Inner projections for Hooke's atom

Two electrons in ℝ³ have H = ½(p₁² + p₂² + r₁² + r₂²) + V in oscillator units, with V = 0.5/r at distance r. In atomic units that is ω = 4. E is the lowest level with relative angular momentum 2 (a singlet) and an unexcited centre of mass.

Bounds are rounded outwards (lower ones down, upper ones up). Gaps come from the printed numbers.

Write the state as f(r) times the free r² exp(−r²/4). On f, H = 5 + K + V, and means ⟨…⟩ have the weight r⁶ exp(−r²/2). Here Krᵏ = k rᵏ − k(k + 5) rᵏ⁻², so Kr = −6/r + r and Kr² = −14 + 2r². Its levels are 0, 2, 4, … ⟨Krᵏ⟩ = 0 and ⟨r⟩ = μ = (16/5)√(2/π) ≈ 2.553231 give ⟨r⁻¹⟩ = (1/6)μ, ⟨r²⟩ = 7, ⟨r³⟩ = 8μ, ⟨r⁴⟩ = 63 and ⟨r⁵⟩ = 80μ.

Schwarz's inequality gives V ≥ |g⟩⟨g|/⟨g²/V⟩ for any g. Choosing g = (K − ε)f makes this weaker repulsion solvable: it lifts as many of K's levels above ε as the quadratic form G = ⟨fg⟩ + ⟨g²/V⟩ has negative directions. Try f = 1 + (1/12)r, with Kf = −(1/2)/r + (1/12)r and 1/V = r/0.5:
⟨f²⟩ = ⟨1 + (1/6)r + (1/144)r²⟩ = 1 + (1/6)μ + 7/144 = 151/144 + (1/6)μ
⟨f Kf⟩ = ⟨−(1/2)/r − 1/24 + (1/12)r + (1/144)r²⟩ = −(1/12)μ − 1/24 + (1/12)μ + 7/144 = 1/144
⟨rf²⟩ = ⟨r + (1/6)r² + (1/144)r³⟩ = μ + 7/6 + (1/18)μ = 7/6 + (19/18)μ
⟨rf Kf⟩ = ⟨−1/2 − (1/24)r + (1/12)r² + (1/144)r³⟩ = −1/2 − (1/24)μ + 7/12 + (1/18)μ = 1/12 + (1/72)μ
⟨r(Kf)²⟩ = ⟨(1/4)/r − (1/12)r + (1/144)r³⟩ = (1/24)μ − (1/12)μ + (1/18)μ = (1/72)μ.
So G ≈ 0.077868 − 1.9493ε + 7.7235ε², negative from 0.050 to 0.203. Hence E − 5 ≥ 0.202. This f has the exact cusp, so (K + V)f = 1/24 + (1/12)r, with mean 0.21159 and variance 0.00141. Temple's bound with the free level 2 is 0.210.

At ε = 0.21, one level must be lifted:
f = 1 + 0.067r − 0.0036r²
g = −0.402/r − 0.1596 + 0.05293r − 0.006444r²
⟨fg⟩ ≈ ⟨−0.402/r − 0.186534 + 0.043684r − 0.00232313r² − 0.000622296r³ + 0.0000231984r⁴⟩ ≈ −0.27358
⟨g²/V⟩ ≈ ⟨0.323208/r + 0.256637 − 0.0341671r − 0.0234286r² + 0.00971702r³ − 0.00136432r⁴ + 0.0000830503r⁵⟩ ≈ 0.27243.
G ≈ −0.00115 < 0, so E − 5 ≥ 0.21. Bazley's projection on 1, 2, 4, 8 and 16 of K's eigenfunctions gives 0.195, 0.2070, 0.21010, 0.21076 and 0.210874.

Building f from the first n of 1, r, r², …, with Rayleigh–Ritz in the same, encloses E − 5. Gaps are relative to V's shift of this level, about 0.211.
n | lower | upper | gap | time
2 | 0.21049 | 0.21092 | 0.20% | 8 ms
3 | 0.210878 | 0.210895 | 0.0081% | 9 ms
4 | 0.21089323 | 0.21089409 | 0.00041% | 10 ms
6 | 0.2108940587 | 0.2108940622 | 1.7×10⁻⁶% | 20 ms
So 5.2108940587 ≤ E ≤ 5.2108940622.